Testing 13 moments of five fermion modes

The c are fermion operators, and n = c†c. Does any state have these means?
  (a) ⟨n₂⟩ = 0.24, ⟨n₄⟩ = 0.28, ⟨n₅⟩ = 0.24, ⟨n₁n₂⟩ = 0.16, ⟨n₁n₄⟩ = 0.04, ⟨n₂n₄⟩ = 0.04, ⟨n₃n₄⟩ = 0.16, ⟨n₃n₅⟩ = 0, ⟨n₄n₅⟩ = 0.04, ⟨c†₄c₅⟩ = −0.12, ⟨n₃c†₄c₅⟩ = 0, ⟨c†₁c†₄c₃c₂⟩ = 0, ⟨c†₁c†₅c₃c₂⟩ = 0
  (b) ⟨n₂⟩ = 0.52, ⟨n₄⟩ = 0.4, ⟨n₅⟩ = 0.28, ⟨n₁n₂⟩ = 0.08, ⟨n₁n₄⟩ = 0.18, ⟨n₂n₄⟩ = 0.18, ⟨n₃n₄⟩ = 0.32, ⟨n₃n₅⟩ = 0.2, ⟨n₄n₅⟩ = 0.22, ⟨c†₄c₅⟩ = 0.06, ⟨n₃c†₄c₅⟩ = −0.2, ⟨c†₁c†₄c₃c₂⟩ = −0.08, ⟨c†₁c†₅c₃c₂⟩ = 0.22
  (c) ⟨n₂⟩ = 0.8, ⟨n₄⟩ = 0.15, ⟨n₅⟩ = 0.5, ⟨n₁n₂⟩ = 0.05, ⟨n₁n₄⟩ = 0.05, ⟨n₂n₄⟩ = 0, ⟨n₃n₄⟩ = 0.05, ⟨n₃n₅⟩ = 0.05, ⟨n₄n₅⟩ = 0.05, ⟨c†₄c₅⟩ = 0, ⟨n₃c†₄c₅⟩ = 0.25, ⟨c†₁c†₄c₃c₂⟩ = 0.3, ⟨c†₁c†₅c₃c₂⟩ = −0.1
  (d) ⟨n₂⟩ = 0.4, ⟨n₄⟩ = 0.9, ⟨n₅⟩ = 0.24, ⟨n₁n₂⟩ = 0.12, ⟨n₁n₄⟩ = 0.52, ⟨n₂n₄⟩ = 0.18, ⟨n₃n₄⟩ = 0.08, ⟨n₃n₅⟩ = 0.02, ⟨n₄n₅⟩ = 0.22, ⟨c†₄c₅⟩ = 0.36, ⟨n₃c†₄c₅⟩ = 0.26, ⟨c†₁c†₄c₃c₂⟩ = −0.16, ⟨c†₁c†₅c₃c₂⟩ = 0.22

(a) For A = x₁·c†₂c₄c₁ + x₂·n₄c₃ + x₃·c†₅c₄c₃ with real x, every state has ⟨A†A + AA†⟩ = xᵀMx ≥ 0 (the T2 condition). Here Mᵢⱼ is the real part of ⟨Oᵢ†Oⱼ + OⱼOᵢ†⟩, for the operators O in A. The given means are real, so the adjoint of each operator has the same mean:
  M₁₁ = ⟨n₂⟩ − ⟨n₁n₂⟩ + ⟨n₁n₄⟩ − ⟨n₂n₄⟩; M₁₂ = ⟨c†₁c†₄c₃c₂⟩; M₁₃ = ⟨c†₁c†₅c₃c₂⟩
  M₂₂ = ⟨n₄⟩; M₂₃ = ⟨c†₄c₅⟩ − ⟨n₃c†₄c₅⟩
  M₃₃ = ⟨n₅⟩ + ⟨n₃n₄⟩ − ⟨n₃n₅⟩ − ⟨n₄n₅⟩
With the given numbers, M = [[0.08, 0, 0], [0, 0.28, −0.12], [0, −0.12, 0.36]]. No principal 2 × 2 minor is negative. Completing squares,
  25xᵀMx = 2x₁² + (−x₂ + 3x₃)² + 6x₂².

No square has a negative coefficient, which proves nothing by itself. But the means are those of 2|11000⟩ + 3|10100⟩ − |10010⟩ + 2|10001⟩ + |01010⟩ − |01001⟩ − 2|00110⟩ + |00011⟩ (created in the order of the modes), of squared norm 25.

(b) With the given numbers, M = [[0.44, −0.08, 0.22], [−0.08, 0.4, 0.26], [0.22, 0.26, 0.18]]. Completing squares,
  50xᵀMx = (1/9)(11x₁ + 13x₂ + 9x₃)² + (1/99)(−179x₁ + 11x₂)² − (3466/11)x₁².

The squared forms are independent, so a negative coefficient makes xᵀMx negative for some x, and no state has these means. For example, A = n₄c₃ + c†₂c₄c₁ − c†₅c₄c₃ demands ⟨n₂⟩ + ⟨n₄⟩ + ⟨n₅⟩ − 2⟨c†₄c₅⟩ − ⟨n₁n₂⟩ + ⟨n₁n₄⟩ − ⟨n₂n₄⟩ + ⟨n₃n₄⟩ − ⟨n₃n₅⟩ − ⟨n₄n₅⟩ + 2⟨n₃c†₄c₅⟩ + 2⟨c†₁c†₄c₃c₂⟩ − 2⟨c†₁c†₅c₃c₂⟩ ≥ 0, but 0.52 + 0.4 + 0.28 − 2·0.06 − 0.08 + 0.18 − 0.18 + 0.32 − 0.2 − 0.22 + 2·(−0.2) + 2·(−0.08) − 2·0.22 = −0.1.

(c) With the given numbers, M = [[0.8, 0.3, −0.1], [0.3, 0.15, −0.25], [−0.1, −0.25, 0.45]]. Completing squares,
  20xᵀMx = (1/3)(6x₁ + 3x₂ − 5x₃)² + 4(x₁ + 2x₃)² − (46/3)x₃².

No state has these means: A = −2n₄c₃ + c†₂c₄c₁ − c†₅c₄c₃ demands ⟨n₂⟩ + 4⟨n₄⟩ + ⟨n₅⟩ + 4⟨c†₄c₅⟩ − ⟨n₁n₂⟩ + ⟨n₁n₄⟩ − ⟨n₂n₄⟩ + ⟨n₃n₄⟩ − ⟨n₃n₅⟩ − ⟨n₄n₅⟩ − 4⟨n₃c†₄c₅⟩ − 4⟨c†₁c†₄c₃c₂⟩ − 2⟨c†₁c†₅c₃c₂⟩ ≥ 0, but 0.8 + 4·0.15 + 0.5 − 0.05 + 0.05 + 0.05 − 0.05 − 0.05 − 4·0.25 − 4·0.3 − 2·(−0.1) = −0.15.

(d) With the given numbers, M = [[0.62, −0.16, 0.22], [−0.16, 0.9, 0.1], [0.22, 0.1, 0.08]]. Completing squares,
  50xᵀMx = (1/4)(11x₁ + 5x₂ + 4x₃)² + (3/4)(x₁ − 29x₂)² − 592x₂².

No state has these means: A = n₄c₃ + c†₂c₄c₁ − 4c†₅c₄c₃ demands ⟨n₂⟩ + ⟨n₄⟩ + 16⟨n₅⟩ − 8⟨c†₄c₅⟩ − ⟨n₁n₂⟩ + ⟨n₁n₄⟩ − ⟨n₂n₄⟩ + 16⟨n₃n₄⟩ − 16⟨n₃n₅⟩ − 16⟨n₄n₅⟩ + 8⟨n₃c†₄c₅⟩ + 2⟨c†₁c†₄c₃c₂⟩ − 8⟨c†₁c†₅c₃c₂⟩ ≥ 0, but 0.4 + 0.9 + 16·0.24 − 8·0.36 − 0.12 + 0.52 − 0.18 + 16·0.08 − 16·0.02 − 16·0.22 + 8·0.26 + 2·(−0.16) − 8·0.22 = −0.08.